Zero-point isotope shift between ¹²⁸Te¹⁹F and ¹³⁰Te¹⁹F

The ²Π state of ¹²⁸Te¹⁹F, not rotating and with electron spin ignored, is modelled in cm⁻¹ on the whole line by

H = −3.301939 d²/dx² + V, V = 30140y² + 100y³ + 2200y⁴ − 600y⁵, y = 1 − e⁻ˣ < 1.

Here x = 1.8(r − 1.915) for a bond length r in Å, and the reduced mass 16.54141 u gives the kinetic coefficient K = 3.301939. V was fitted to CCSD(T)/def2-TZVPP energies from 1.72 to 2.25 Å (rms error 3 cm⁻¹ about its unrounded minimum) and made to keep a single well outside that range; the rounded numbers define H.

For ¹³⁰Te¹⁹F (reduced mass 16.57444 u) V is the same and K = 3.295358. With E(K) the lowest eigenvalue, bound Δ = E(3.301939) − E(3.295358), and the rms spread of r in ¹²⁸Te¹⁹F. All claims are about this model, not about experiment.

Bounds, including derived ones and any figure marked "at least", are rounded outwards (lower ones down, upper ones up). Percentages of Δ come from the printed bounds, and ⟨V⟩ is the printed upper bound less the kinetic energy.

Sturm's theorem gives V ≥ 30160(y + 8×10⁻⁶)² − 0.06, a Morse curve, so at each K used below

E(K) ≥ 1.000008√(30160K) − K/4 − 0.06.

This is 314.690 for ¹²⁸Te¹⁹F and 314.377 for ¹³⁰Te¹⁹F. The state exp(−px − be⁻ˣ) has kinetic energy Kp/2. For ¹²⁸Te¹⁹F, p = 95.1 and b = 95.6 give 157.007199 and ⟨V⟩ ≈ 157.819054, so E ≤ 314.826253, with energy variance 0.1497. For ¹³⁰Te¹⁹F, p = 95.2 and b = 95.7 give 156.859041 and ⟨V⟩ ≈ 157.653953, so E ≤ 314.512994, with energy variance 0.1395. From V ≥ 30000y², the next levels are at least 936.7 and 935.8. Temple's inequality subtracts 0.1497/621.87 and 0.1395/621.29, leaving the lower bounds 314.826012 and 314.512768.

Subtracting gives 0.17 ≤ Δ ≤ 0.45 with the Morse bound. But H is linear in K, so E(K) is concave, and the slope Δ/0.006581 lies between those of chords reaching a distance h further out on either side, to fictitious masses. Errors in E are then multiplied by 0.006581/h, while curvature costs more as h grows. With h = 0.1, the Morse formula gives E(3.401939) ≥ 319.408 and E(3.195358) ≥ 309.582, so

(319.408 − 314.826253)/0.1 ≤ Δ/0.006581 ≤ (314.512994 − 309.582)/0.1, or 0.301 ≤ Δ ≤ 0.325.

The table repeats this with three grades of bound on E, each also calculated at the fictitious masses. The last multiplies the trial state by a sextic in y (4 ms per mass), which gives [314.8261664, 314.8261665] and [314.5129147, 314.5129148] for the two real ones.

Δ from | Morse | Temple | Temple, 7 functions
subtraction | [0.17, 0.45] | [0.31301, 0.31349] | [0.3132516, 0.3132518]
h = 2 | [0.27, 0.39] | [0.27, 0.39] | [0.27, 0.39]
h = 0.5 | [0.299, 0.328] | [0.302, 0.327] | [0.302, 0.327]
h = 0.1 | [0.301, 0.325] | [0.3107, 0.3159] | [0.3107, 0.3159]
h = 0.03 | [0.282, 0.344] | [0.3123, 0.3142] | [0.3123, 0.3142]
h = 0.007 | [0.18, 0.45] | [0.3127, 0.3138] | [0.31292, 0.31358]

With the Morse bound, chords at h = 0.1 narrow the width from 89% of Δ to 7.7%. With Temple's, subtraction (0.15% of Δ) beats the best chords (0.35%, at h = 0.007). With 7 functions, subtraction (6.4×10⁻⁵% of Δ) beats the best chords (0.21%, at h = 0.007). The table's best ends give 0.3132516 ≤ Δ ≤ 0.3132518 cm⁻¹. The harmonic rule √30140·(√3.301939 − √3.295358) = 0.314533 is too high by at least 0.0012; less the Morse term 0.006581/4 it is 0.312888, too low by at least 0.00036.

The slope dE/dK is ⟨−d²/dx²⟩. Chords to K = 3.301939 ± 0.003, with 11 functions, put it between 47.5647 and 47.5865, so Heisenberg's inequality gives Var x ≥ 1/(4·47.5865). In the other direction, the sum rule Σₙ(Eₙ − E₀)|x₀ₙ|² = 3.301939 gives Var x ≤ 3.301939/(E₁ − E₀). From V ≥ 30300y² − 4, E₂ ≥ 1556, and Lehmann's method with 10 functions proves E₁ − E₀ ≥ 625.077. Dividing by the scale 1.8 Å⁻¹, the rms spread of r in ¹²⁸Te¹⁹F lies in [4.026, 4.038] pm. A grid solution has 4.033 pm, with 0.52% of the sum rule beyond n = 1 (both uncertified). The harmonic value 4.01901 pm is too low by at least 0.0069 pm.

Gaps and ratios use the printed bounds unless stated. Intermediate decimals and uncertified values are each rounded from full precision, but the Morse term is subtracted from the harmonic rule as printed.